The π population of C4 in cycl[3.3.3]azine from density matrices under an energy cap

Cycl[3.3.3]azine, C₁₂H₉N, has the SMILES C1=CC2=CC=CC3=CC=CC(=C1)N23, whose order numbers its heavy atoms. It is held planar, with these (y, z) in Å and their images under y → −y: C1 (2.43, 1.40), C2 (2.44, 0.02), C3 (1.22, −0.71), C4 (1.20, −2.12), C5 (0, −2.81), C10 (−1.23, 2.10), C11 (0, 1.41), N13 (0, 0). Hydrogens lie on the outer bisectors, with C–H = 1.09 Å. Ĥ is the Coulomb Hamiltonian of 6 of its 14 valence π electrons (82 electrons in all are frozen) in 8 orbitals: π₅² π₆² π₇² of Hartree–Fock (RHF) in 6-31G, and the lowest 5 of the 6 virtual π combinations closest to the STO-3G space. Its rounded integrals define a finite-basis problem, not the continuum one. Energies are in mEh, with totals counted from E(RHF) = −513.874 Eh. The Fock levels are π₅ −349, π₆ −349, π₇ −192, π₈ 136 (19% on N13), π₉ 203, π₁₀ 203, π₁₁ 375 (17% each on C1 and C9) and π₁₂ 376 (22% on C5). Percentages are uncertified weights of orbitals on atoms and, below, of vectors in excitations i → a of the RHF determinant (only the largest are listed).

ψ is the lowest of 600 ¹A₁ states (in C₂v), and A is the π population of C4, the number of electrons in its atomic orbital, averaged over its C₂v images. Operators are projected on these states. Atomic orbitals are the valence STO-3G functions, projected on all valence π orbitals, inactive ones included, and Löwdin-orthogonalized. Enclose ⟨A⟩ in ψ by semidefinite programs over the 580 elements of the one- and two-electron density matrices, given the electron number N, the spin S and an upper bound U on the energy. Bounds are rounded outwards. Widths are taken from the printed bounds; other table entries, intermediate steps and diagnostics use unrounded values.

The one-electron matrix of A has the rounded eigenvalues 0 (×6), 0.208, 0.462, and the frozen electrons add 0.524. Filling the unrounded ones from either end with 3 pairs gives A₋ = 0.52 ≤ A ≤ A₊ = 1.87. Shell by shell, RHF gives 0.5240 (frozen electrons) + 2×0.0424 (π₅) + 2×0.1435 (π₆) + 2×0.1596 (π₇) ≈ 1.215. Every state has ⟨O†O⟩ ≥ 0 for O ~ aa (D), a†a† (Q) and a†a (G), and ⟨O†O + OO†⟩ ≥ 0 for aaa (T1) and a†aa (T2). For O ~ a†a that keep its spin and spatial symmetry, the eigenstate ψ also obeys 12 Brillouin equations ⟨[Ĥ, O]⟩ = 0 (B) and, being the lowest, stability, ⟨[O†, [Ĥ, O]]⟩ ≥ 0 (St). So ⟨A⟩ lies between the extremes of A over all density matrices that pass these tests and have ⟨Ĥ⟩ ≤ U; no gap is needed. With U = −37.02, from full CI, verified dual solutions give these intervals, whose widths are in units of 0.0214, the distance from RHF's 1.2151 to the uncertified true 1.1937:
conditions | largest block | seconds | energy ≥ | ⟨A⟩ | width
D and occupations ≤ 2 | 20 | 0.81 | −654 | [0.52, 1.81] | 60
DQ | 20 | 0.87 | −148 | [0.74, 1.45] | 33
DQG | 32 | 2.3 | −49 | [1.06, 1.31] | 12
DQG + B | 32 | 2.1 | −49 | [1.136, 1.227] | 4.3
DQG + T1 + T2 | 256 | 100 | −37.48 | [1.169, 1.217] | 2.2
DQG + T1 + T2 + B | 256 | 120 | −37.48 | [1.185, 1.201] | 0.75

B removes 64% of the DQG width. It cannot raise the energy bound, since the relaxed set is closed under orbital rotations. T1 and T2 take the distance from that bound to U from 11.98 to 0.46, for which a square-root law predicts a width of 0.25×√(0.46/11.98) ≈ 0.049; it is 0.048. Keeping occupations between 0 and 2, DQG + B gives [1.07, 1.25] without D, [1.132, 1.230] without Q and [0.85, 1.31] without G.

On states of this N and S, with the squares O†O sorted by O's spin, the DQG certificates read, with rounded multipliers, A − 1.06 ⪰ 0.00519(U − Ĥ) + squares, whose mean in ψ includes 36% from singlet G, 33% from triplet G and 24% from singlet D; and 1.31 − A ⪰ 0.00475(U − Ĥ) + squares, whose mean in ψ includes 37% from singlet G, 30% from triplet G and 20% from singlet D. DQG's extreme one-electron density matrices (uncertified) differ most in:
element | of A | at the minimum | in ψ | at the maximum
π₇–π₉ | 0.147 | −0.187 | 0.002 | 0.192
π₆–π₉ | 0.139 | −0.172 | −0.044 | 0.062
π₅–π₁₂ | 0.077 | −0.067 | −0.007 | 0.054
π₅–π₈ | 0.019 | −0.057 | −0.002 | 0.047
The minimum has |⟨[Ĥ, O]⟩| = 110 for the rotation of π₇ into π₉, and a violated doublet T2 condition, led by a†(π₅) a(π₆) a(π₉). The maximum has |⟨[Ĥ, O]⟩| = 110 for the rotation of π₇ into π₉, and a violated doublet T2 condition, led by a†(π₆) a(π₅) a(π₁₀).

Looser caps give these intervals, beside the extremes over genuine states under the same cap:
cap U | all ¹A₁ states (uncertified) | DQG | DQG + B | DQG + B + St
none | – | [0.52, 1.87] | [0.52, 1.70] | [0.60, 1.52]
0 (RHF) | [0.98, 1.39] | [0.93, 1.42] | [1.07, 1.27] | [1.07, 1.27]
−35.0 (CISD) | [1.144, 1.243] | [1.05, 1.32] | [1.132, 1.230] | [1.132, 1.230]
−37.02 (full CI) | [1.1909, 1.1964] | [1.06, 1.31] | [1.136, 1.227] | [1.136, 1.227]

Under the RHF cap, DQG + B gives a narrower interval than perfect knowledge of which density matrices belong to states would. With no cap, B and St leave 68% of DQG's interval, and B alone 87%. The RHF value, 1.2151, is first excluded by DQG + T1 + T2 + B, and that proves that correlation in this space lowers ⟨A⟩ by 0.014 to 0.031.